Three lower bounds compared for a well between two plateaus

(a) A particle on the line has H = −d²/dx² + V with V = 12 tanh⁴x + (1/2) tanh²x + 2 tanh x (ħ²/2m = 1). E₀ is its lowest energy. Bound E₀ by a solvable potential, by a factorization and by Temple's inequality.
(b) As in (a), with V = 12 tanh⁴x + 4 tanh²x + 2 tanh x.

Bounds are rounded outwards (lower ones down, upper ones up), and energy variances are rounded up. Gaps, percentages and ratios of misses come from the rounded numbers as printed.

(a) Put t = tanh x ∈ (−1, 1), so that t′ = 1 − t² and V = 12t⁴ + t²/2 + 2t, which tends to 21/2 on the left and 29/2 on the right.

The Rosen–Morse potential V₀ = 6t² + 2t has levels eₙ = 6 − (2 − n)² − 1/(2 − n)² while 2 − n > 1, and a continuum from 4. Since
  V − V₀ + 2/3 = 12t⁴ − 11t²/2 + 2/3 = 12(t² − 11/48)² + 7/192 ≥ 0
min–max gives E₀ ≥ 7/4 − 2/3 = 13/12.

For real W(x), integrating ‖ψ′ + Wψ‖² by parts gives H = A†A + U, with A = d/dx + W and U = V + W′ − W². As A†A ≥ 0, E₀ ≥ inf U, and a number lies under U if the difference can be written with no negative term. With W = kt³ + bt + a, U = −k²t⁶ + (−2bk − 3k + 12)t⁴ − 2akt³ + (−b² − b + 3k + 1/2)t² + (2 − 2ab)t + b − a², and inf U is largest near a = 0.451, b = 1.91 and k = 1.24. For W = 5t³/4 + 19t/10 + 9/20,
  W′ = −15t⁴/4 + 37t²/20 + 19/10 and W² = 25t⁶/16 + 19t⁴/4 + 9t³/8 + 361t²/100 + 171t/100 + 81/400
  U = −25t⁶/16 + 7t⁴/2 − 9t³/8 − 63t²/50 + 29t/100 + 679/400
  U − 38/25 = (t + 2/5)²[(1 − t)[(t − 2/3)²(25t/16 + 457/192) + (1/64)(t + 4/3)² + 1/540] + 199/60400] + (441/15100)(t − 67/210)² ≥ 0
so E₀ ≥ 38/25 = 1.52.

Let E₁ be the bottom of the rest of the spectrum. The Rosen–Morse potential V₀ = 12t² + 2t has levels eₙ = 12 − (3 − n)² − 1/(3 − n)² while 3 − n > 1, and a continuum from 10. Since
  V − V₀ + 14/5 = 12t⁴ − 23t²/2 + 14/5 = 12(t² − 23/48)² + 43/960 ≥ 0
min–max gives E₁ ≥ 31/4 − 14/5 = 99/20 > 19/4. If E₁ ≥ ρ, then (H − E₀)(H − ρ) ≥ 0, so a state of mean energy η < ρ and variance σ² gives Temple's bounds η − σ²/(ρ − η) ≤ E₀ ≤ η.

For ψ = φ = e^(−x/2) (sech x)^(5/2), (H − 9/4)ψ = (12t⁴ − 33t²/4 − t/2)φ. Averaging over the normalized φ², (n + 5)⟨tⁿ⁺¹⟩ = n⟨tⁿ⁻¹⟩ − ⟨tⁿ⟩, so ⟨t⟩ = −1/5, ⟨t²⟩ = 1/5, ⟨t³⟩ = −3/35, ⟨t⁴⟩ = 3/35, ⟨t⁵⟩ = −1/21, ⟨t⁶⟩ = 1/21 and ⟨t⁸⟩ = 1/33. Then
  (ψ, (H − 9/4)ψ) = ⟨12t⁴ − 33t²/4 − t/2⟩ = 36/35 − 33/20 + 1/10 = −73/140
  ‖(H − 9/4)ψ‖² = ⟨144t⁸ − 198t⁶ − 12t⁵ + 1089t⁴/16 + 33t³/4 + t²/4⟩ = 48/11 − 66/7 + 4/7 + 3267/560 − 99/140 + 1/20 = 4209/6160
so η = 9/4 − 73/140 = 121/70 and σ² = 4209/6160 − (73/140)² < 0.412. Thus E₀ ≥ 121/70 − 0.412/(19/4 − 121/70) > 1.592.

So 1.592 ≤ E₀ ≤ 1.729, a gap of 6.3% of the zero-point energy (2.16). Numerically (uncertified) E₀ ≈ 1.6921. On the same scale the lower bounds 1.083, 1.520 and 1.592 miss it by 28%, 8.0% and 4.6%, and the upper by 1.7%. Here Temple's inequality comes 0.1721/0.1001 ≈ 1.7 times closer than the factorization.

(b) Put t = tanh x ∈ (−1, 1), so that t′ = 1 − t² and V = 12t⁴ + 4t² + 2t, which tends to 14 on the left and 18 on the right.

The Rosen–Morse potential V₀ = 204t²/25 + 48t/25 has levels eₙ = 204/25 − (12/5 − n)² − (576/625)/(12/5 − n)² while 12/5 − n > 2√6/5, and a continuum from 156/25. Since
  V − V₀ + 7/16 = 12t⁴ − 104t²/25 + 2t/25 + 7/16 = (t + 5/12)²[12(t − 5/12)² + 1/150] + (67t/900 + 43/576) ≥ 0
min–max gives E₀ ≥ 56/25 − 7/16 = 721/400.

With W = kt³ + bt + a, U = −k²t⁶ + (−2bk − 3k + 12)t⁴ − 2akt³ + (−b² − b + 3k + 4)t² + (2 − 2ab)t + b − a², and inf U is largest near a = 0.378, b = 2.43 and k = 1.17. For W = 6t³/5 + 12t/5 + 11/30,
  W′ = −18t⁴/5 + 6t²/5 + 12/5 and W² = 36t⁶/25 + 144t⁴/25 + 22t³/25 + 144t²/25 + 44t/25 + 121/900
  U = −36t⁶/25 + 66t⁴/25 − 22t³/25 − 14t²/25 + 6t/25 + 2039/900
  U − 87/40 = (t + 1/3)²[(1 − t)[(t − 1/2)²(36t/25 + 48/25) + (4/15 − 3t/25)] + 368/8415] + (128/4675)(t − 91/288)² ≥ 0
so E₀ ≥ 87/40 = 2.175.

The Rosen–Morse potential V₀ = 12t² + 2t has levels eₙ = 12 − (3 − n)² − 1/(3 − n)² while 3 − n > 1, and a continuum from 10. Since
  V − V₀ + 4/3 = 12t⁴ − 8t² + 4/3 = 12(t² − 1/3)² ≥ 0
min–max gives E₁ ≥ 31/4 − 4/3 = 77/12 > 19/3.

For ψ = φ = e^(−x/4) sech³x, (H − 47/16)ψ = (12t⁴ − 8t² + t/2)φ. Averaging over the normalized φ², (n + 6)⟨tⁿ⁺¹⟩ = n⟨tⁿ⁻¹⟩ − (1/2)⟨tⁿ⟩, so ⟨t⟩ = −1/12, ⟨t²⟩ = 25/168, ⟨t³⟩ = −27/896, ⟨t⁴⟩ = 827/16128, ⟨t⁵⟩ = −943/64512, ⟨t⁶⟩ = 1031/43008 and ⟨t⁸⟩ = 3901/294912. Then
  (ψ, (H − 47/16)ψ) = ⟨12t⁴ − 8t² + t/2⟩ = 827/1344 − 25/21 − 1/24 = −829/1344
  ‖(H − 47/16)ψ‖² = ⟨144t⁸ − 192t⁶ + 12t⁵ + 64t⁴ − 8t³ + t²/4⟩ = 3901/2048 − 1031/224 − 943/5376 + 827/252 + 27/112 + 25/672 = 88603/129024
so η = 47/16 − 829/1344 = 3119/1344 and σ² = 88603/129024 − (829/1344)² < 0.307. Thus E₀ ≥ 3119/1344 − 0.307/(19/3 − 3119/1344) > 2.244.

So 2.244 ≤ E₀ ≤ 2.321, a gap of 3.1% of the zero-point energy (2.52). Numerically (uncertified) E₀ ≈ 2.2970. On the same scale the lower bounds 1.802, 2.175 and 2.244 miss it by 20%, 4.8% and 2.1%, and the upper by 0.95%. Here Temple's inequality comes 0.122/0.053 ≈ 2.3 times closer than the factorization.